Density-matrix conditions for the pentadienyl radical in the Hubbard model

The molecule is C₅H₇, with the SMILES [CH2]C=CC=C. Its five carbons, numbered in that order, have one π orbital each, and the four bonds are 1–2–3–4–5. The Hamiltonian is H = −t Σ hᵢⱼ + U Σ nᵢ↑nᵢ↓, where hᵢⱼ = Σσ (c†ᵢσ cⱼσ + h.c.) hops along a bond. Here t = 1 and U = 3, so energies are in units of t.

We bound E₀, the lowest energy of this finite lattice model with five π electrons and any spin, by minimizing ⟨H⟩ under conditions that every two-electron density matrix obeys. The dual solutions are verified in interval arithmetic.

Bounds are rounded outwards (lower ones down, upper ones up, after a tiny safety margin that can shift even round values). Gaps, gains and their percentages come from the printed numbers.

The Hückel levels are ±1.732, ±1 and 0, so five free electrons leave an open shell, with one in the orbital at 0. The best determinant found gives E₀ ≤ −2.435 and a numerical eigenvector of spin 1/2 over 100 determinants gives E₀ ≤ −2.904, a correlation energy of 0.469.

Averaged over spin rotations and the symmetry (1↔5, 2↔4), the one- and two-electron density matrices have 106 distinct entries, which fix ⟨H⟩ and are tied by ⟨Σnᵢ⟩ = 5 and ⟨c†c(Σnᵢ − 5)⟩ = 0. Condition D asks for ⟨A†A⟩ ≥ 0 for every combination A of products cc, which gives blocks of 15 singlet and 10 triplet pairs. Alone, it lets all 10 electron pairs take the ground state of two electrons with the one-body terms divided by 4. That energy is at least −0.7091 for a singlet and −0.6831 for a triplet, so E₀ ≥ 10×(−0.7091) = −7.0910. This puts 3.94 electrons in one orbital.

Q does the same for c†c†, and G for c†c less a constant, with 25 charge and 25 spin operators. T1 and T2 ask for ⟨A†A + AA†⟩ ≥ 0 with A made of ccc or of c†cc, in which three-electron terms cancel; T2 has 125 spin-½ and 50 spin-3/2 operators. Symmetry splits the blocks further.

conditions | largest block | seconds | E₀ ≥ | gap/correlation energy
DQ | 9 | 0.08 | −3.536 | 135%
DG | 13 | 0.1 | −3.060 | 33%
DQG | 13 | 0.2 | −3.039 | 29%
DQG + T1 | 20 | 0.2 | −2.937 | 7.0%
DQG + T2 terms within a bond | 15 | 0.2 | −3.039 | 29%
DQG + T2 terms on any two atoms | 33 | 0.3 | −2.945 | 8.7%
DQG + T1 + T2 | 63 | 0.7 | −2.921 | 3.6%
DQG at Sᶻ = ½, without the spin average | 25 | 0.5 | −2.944 | 8.5%

The optima found violate the missing conditions by these lowest eigenvalues, for A with a unit vector of coefficients over distinct products of spin orbitals.

optimum | Q (singlet, triplet) | G (charge, spin) | T1 (spin ½, 3/2) | T2 (spin ½, 3/2)
D | −1.4, −1.4 | −2.6, −5.9 | −1.5, −1.5 | −5.9, −5.9
DQ | imposed | −0.15, −0.18 | −0.11, −0.092 | −0.23, −0.23
DG | −0.040, −0.0035 | imposed | −0.054, −0.038 | −0.079, −0.045
DQG | imposed | imposed | −0.036, −0.028 | −0.045, −0.042
DQG + T1 | imposed | imposed | imposed | −0.0057, −0.013

A most violated T2 operator at the DQG optimum has 0.2%, 46.0% and 53.8% of its weight on one, two and three atoms. Of the 0.118 that T1 and T2 gain together, T1 alone brings 86% and T2 within bonds 0%. Taking one block out of DQG lowers its unrounded bound by 0.128 for G's spin block, 0.040 for G's charge block, 0.021 for D's singlets and 0.021 for Q's singlets, and by under 0.001 for D's triplets or Q's triplets. Some of the uncertified optimal moments compare with the symmetry-averaged trial state's as follows.

moment | DQ | DQG | all five | trial state
⟨n₁↑n₁↓⟩ | 0.069 | 0.083 | 0.090 | 0.090
⟨n₂↑n₂↓⟩ | 0.090 | 0.126 | 0.131 | 0.132
⟨n₃↑n₃↓⟩ | 0.068 | 0.104 | 0.115 | 0.117
⟨h₁₂⟩ | 1.390 | 1.284 | 1.303 | 1.310
⟨h₂₃⟩ | 0.955 | 1.015 | 0.992 | 0.984
⟨S₁·S₂⟩ | −0.686 | −0.439 | −0.416 | −0.419
⟨S₂·S₃⟩ | −0.383 | −0.270 | −0.248 | −0.242
natural occupation 2 | 1.859 | 1.795 | 1.782 | 1.784
natural occupation 3 | 1.000 | 1.000 | 1.000 | 1.000
natural occupation 4 | 0.141 | 0.205 | 0.218 | 0.216

As U varies, the first three rungs give these lower bounds.

U | best determinant | trial spin | E₀ ≤ | DQ | DG | DQG | last gap/correlation energy
−4 | −10.697 | 1/2 | −11.423 | −40.001 | −12.553 | −12.531 | 153%
1 | −4.313 | 1/2 | −4.402 | −4.568 | −4.437 | −4.429 | 30%
2 | −3.249 | 1/2 | −3.554 | −3.975 | −3.655 | −3.637 | 27%
4 | −1.903 | 1/2 | −2.417 | −3.192 | −2.607 | −2.583 | 32%
8 | −0.988 | 1/2 | −1.382 | −2.319 | −1.587 | −1.570 | 48%
16 | −0.498 | 1/2 | −0.721 | −1.518 | −0.869 | −0.864 | 64%